Bosons with density-assisted hopping on the three-dimensional Lieb lattice at filling 1

Each site of the infinite three-dimensional Lieb lattice (A sites at the corners of cubes and B sites on their edges) holds any number of bosons, n = b†b. An A site (1/4 of all) has 6 neighbours, and a B site has 2 neighbours.
H = −Σ_⟨ij⟩ K_ij + Σ u_i, with K_ij = b_i†b_j + (1/3)b_i†(n_i + n_j)b_j + h.c. and u = 15n(n − 1).
Bound e, the lowest energy per site at mean density ⟨n⟩ = 1.

Bounds and percentage ranges are rounded outwards (lower ends down, upper ends up), and the tail's coefficients down. Gaps and other percentages come from the printed numbers.

Anderson's bound writes H as a sum of overlapping cluster Hamiltonians h, each at least its lowest level. A chemical potential handles the density: replacing u by v = u − 15n shifts e by −15. Each h conserves N = Σ n, so small N can be diagonalized (levels at or near the minimum are rounded down, to certified floors). For the tail of large N, h is bounded by a sum of one-site floors, since K_ij ≤ κ_i + κ_j with κ = (2/3)n + (2/3)n².
A bond, from A to B, has h = −K₁₂ + (1/6)v₁ + ½v₂. On |0, 2⟩, |1, 1⟩, |2, 0⟩ it is [0, −(4/3)√2, 0; −(4/3)√2, −10, −(4/3)√2; 0, −(4/3)√2, 0]. For N = 0…3 the lowest levels are 0, −7.693, −10.6667, −9.609. For whole n the floor is (11/6)n² − (17/3)n ≥ 5n − 15.5 on A and (41/6)n² − (47/3)n ≥ 5n − 14 on B, so h ≥ 5N − 29.5, which is at least −9.5 from N = 4 on. So e ≥ 15 + 3/2 × (−10.6667) ≥ −1.001.

For the star of bonds around an A site, let h be 0.88u − 8.37n at the centre, plus the mean of 1.35u − 2.97n − 4.02K over its 6 neighbours. For N = 0…9 the lowest levels are 0, −8.698, −9.955, −10.978, −11.781, −12.356, −12.6755, −12.67, −8.784, −4.166. For whole n the floor is 10.52n² − 24.25n ≥ 4n − 17.73 on the centre and 2.9283n² − (259/60)n ≥ 4n − 5.3884 on each of 6 tips, so h ≥ 4N − 50.0604, which is at least −10.0604 from N = 10 on.
For the star of bonds around a B site, let h be 0.55u − 7.06n at the centre, plus the mean of 0.04u + (8/75)n − 0.66K over its 2 neighbours. For N = 0…5 the lowest levels are 0, −7.09, −7.167, −7.165, −6.815, −6.3, and none is below −5.536 from there to N = 14. For whole n the floor is 7.81n² − 15.75n ≥ 0.8n − 8.74 on the centre and 0.08n² − (7/15)n ≥ 0.8n − 376/75 on each of 2 tips, so h ≥ 0.8N − 563/30, which is at least −6.7667 from N = 15 on.
The stars add up to H with u replaced by u − 8.05n, so e ≥ 8.05 + 1/4 × (−12.6755) + 3/4 × (−7.167) ≥ −0.495.

Trial states bound e from above. The best Gutzwiller product of one-site states that was found has n = 1. On-site energy 0 and hopping 0 give e ≤ 0.000. Products of clusters of 2 and 1 sites, holding 1/6 of the bonds, give −0.058. Those of 4 sites, holding 1/2 of the bonds, give −0.178. A pair gas starts from n = 1 everywhere, with energy 0. Exciting a bond to (|2, 0⟩ + |0, 2⟩)/√2 costs Δ = 30, with matrix element τ = 8/3. Let ψ be the square root of a distribution that excites disjoint bonds with weight y² each, y = 0.084. As ψ ≥ 0 and no off-diagonal element of H is positive, other hops can be dropped, and a bond that is excited with probability w adds at most w(Δ − 2τ/y). The monomer–dimer recursion gives w ≥ 0.006725. With 3/2 bonds per site that adds at most −0.337, so e ≤ −0.337.

In the table, a cluster's bonds first have equal weights within a class, each with its share of its ends. Then each u, n and bond gets its own weight. The chemical potential is optimized for every entry. Sectors up to the listed N (lower for a row's smaller clusters) are certified one by one, on symmetric states, which hold the lowest level by Perron–Frobenius. A double star is a bond and every bond that touches it. An asterisk means that the tail's floor is reached, so a higher N could do better. Gaps from the reweighted bounds to −0.337 are relative to T = 0.640, the size of the retained hopping energy in the pair gas.
clusters | sites | N ≤ | states in the largest sector | e ≥ (equal) | e ≥ (reweighted) | gap | seconds
bonds | 2 | 24 | 25 | −1.001 | −1.001 | 104% | 0.08
stars | 7, 3 | 28 | 6284 | −0.547 | −0.492* | 24% | 4
double stars | 8 | 24 | 64061 | −0.506 | −0.436* | 15% | 73

For the double stars, leaving the weights of n, of u or of the bonds unoptimized gives −0.476, −0.498 or −0.475. With all weights free, also making equivalent sites agree on every P(n) up to n = 4 gives −0.429. Thus −0.429 ≤ e ≤ −0.337, and the Gutzwiller bound is too high by 52% to 68% of T.

With the hopping scaled by s, using reweighted bonds:
s | e ≥ | Gutzwiller e ≤ | its largest |⟨b⟩|
1/4 | −0.067 | 0.000 | 0
1/2 | −0.263 | 0.000 | 0
3/4 | −0.578 | 0.000 | 0
5/4 | −1.514 | −0.089 | 0.59
As e is concave in s, the true hopping energy at s = 1 is at least (−1.514 + 0.337)/0.25 = −4.708 and at most (−0.337 + 0.067)/0.75 = −0.36.